Ground-state positivity for an Ising model with transverse fields on some sites on an open chain of four sites

Each site has a spin ½ with Pauli matrices X, Y, Z, and a string is a product of these. Without a trial state, bound ⟨O⟩ from below in every ground state, for
  (a) H = Z₁Z₂ + Z₂Z₃ + Z₃Z₄ − 2X₂
    O = X₂
  (b) H = −Z₁Z₂ − Z₂Z₃ − Z₃Z₄ − 2X₂ − 3X₃ − 3X₄
    O = Z₁Z₂
  (c) H = −3Z₁Z₂ − 3Z₂Z₃ − 3Z₃Z₄ − 2X₁ − X₂
    O = X₂
  (d) H = −2Z₁Z₂ + Z₂Z₃ − 2Z₃Z₄ − 2X₁ − 2X₃
    O = Z₃Z₄

Lower bounds are rounded down. Percentages come from the rounded numbers as printed.

(a) No operator A can lower a ground state's energy E₀, so ⟨A†[H, A]⟩ = ⟨A†(H − E₀)A⟩ ≥ 0. Write Re for the Hermitian part. A commutator with H has mean 0 in any eigenstate. Take
  A₁ = 3Y₂ + 5iZ₂ − iX₂Z₃
    [H, A₁] = −6iZ₁X₂ + 2Z₁Y₂Z₃ − 6iX₂Z₃ − 18Y₂ − 12iZ₂
    Re(A₁†[H, A₁]) = −108 − 20Z₁Z₂ + 12Z₁Z₃ + 126X₂ − 10Z₁X₂Z₃
  i[H, Z₁Y₂]/2 = X₂ + Z₁X₂Z₃ + 2Z₁Z₂, whose mean is 0
Let W = 7Re(A₁†[H, A₁]) + 70(i[H, Z₁Y₂]/2), and compare it with O term by term:
operator | coefficient in W | in 952·O
X₂ | 7·126 + 70 = 952 | 952
Z₁Z₂ | 7·(−20) + 70·2 = 0 | 0
Z₁Z₃ | 7·12 = 84 | 0
Z₁X₂Z₃ | 7·(−10) + 70 = 0 | 0
1 | 7·(−108) = −756 | 0
So 952·O = W + 756 − 84Z₁Z₃. As ⟨W⟩ ≥ 0 and no string's mean exceeds 1 in size, ⟨O⟩ ≥ (756 − 84)/952 = 12/17 ≥ 0.7058.

Numerically (uncertified) the least mean is 0.707, of which the bound proves over 99%.

(b) Squares have nonnegative means in any state. Take
  A₁ = 7Y₁ − 3iX₁Z₂
    [H, A₁] = 14iX₁Z₂ − 6Y₁ + 12X₁Y₂
    Re(A₁†[H, A₁]) = −84 + 116Z₁Z₂ + 36X₂
  A₂ = 10Y₁ − 5iX₁Z₂ − 9Y₁X₂
    A₂†A₂ = 206 − 100Z₁Z₂ − 180X₂
Let W = 5Re(A₁†[H, A₁]) + A₂†A₂:
operator | in W | in 480·O
Z₁Z₂ | 5·116 − 100 = 480 | 480
X₂ | 5·36 − 180 = 0 | 0
1 | 5·(−84) + 206 = −214 | 0
So 480·O = W + 214. As ⟨W⟩ ≥ 0, ⟨O⟩ ≥ 107/240 ≥ 0.4458.

Numerically the least mean is 0.464, of which the bound proves 96%.

(c) Take
  A₁ = Y₂ + 6iZ₂
    [H, A₁] = 6iZ₁X₂ + 6iX₂Z₃ − 2iZ₂ − 12Y₂
    Re(A₁†[H, A₁]) = −24 + 6Z₁Z₂ + 6Z₂Z₃ + 74X₂
Let W = 13Re(A₁†[H, A₁]):
operator | in W | in 962·O
X₂ | 13·74 = 962 | 962
Z₁Z₂ | 13·6 = 78 | 0
Z₂Z₃ | 13·6 = 78 | 0
1 | 13·(−24) = −312 | 0
So 962·O = W + 312 − 78Z₁Z₂ − 78Z₂Z₃. Thus ⟨O⟩ ≥ (312 − 78 − 78)/962 = 6/37 ≥ 0.1621.

Numerically the least mean is 0.203, of which the bound proves 80%.

(d) Take
  A₁ = 3X₄ + 2iZ₃Y₄ + X₃X₄
    [H, A₁] = 2iZ₂Y₃X₄ − 12iZ₃Y₄ − 8X₄ − 8Y₃Y₄
    Re(A₁†[H, A₁]) = −48 − 2Z₂Z₃ + 60Z₃Z₄ + 8X₃ − 4Z₂X₃Z₄
  i[H, Y₃Z₄]/2 = Z₂X₃Z₄ − 2X₃ + 2Z₃Z₄, whose mean is 0
Let W = 11Re(A₁†[H, A₁]) + 44(i[H, Y₃Z₄]/2):
operator | in W | in 748·O
Z₃Z₄ | 11·60 + 44·2 = 748 | 748
Z₂Z₃ | 11·(−2) = −22 | 0
X₃ | 11·8 + 44·(−2) = 0 | 0
Z₂X₃Z₄ | 11·(−4) + 44 = 0 | 0
1 | 11·(−48) = −528 | 0
So 748·O = W + 528 + 22Z₂Z₃. Thus ⟨O⟩ ≥ (528 − 22)/748 = 23/34 ≥ 0.6764.

Numerically the least mean is 0.832, of which the bound proves 81%.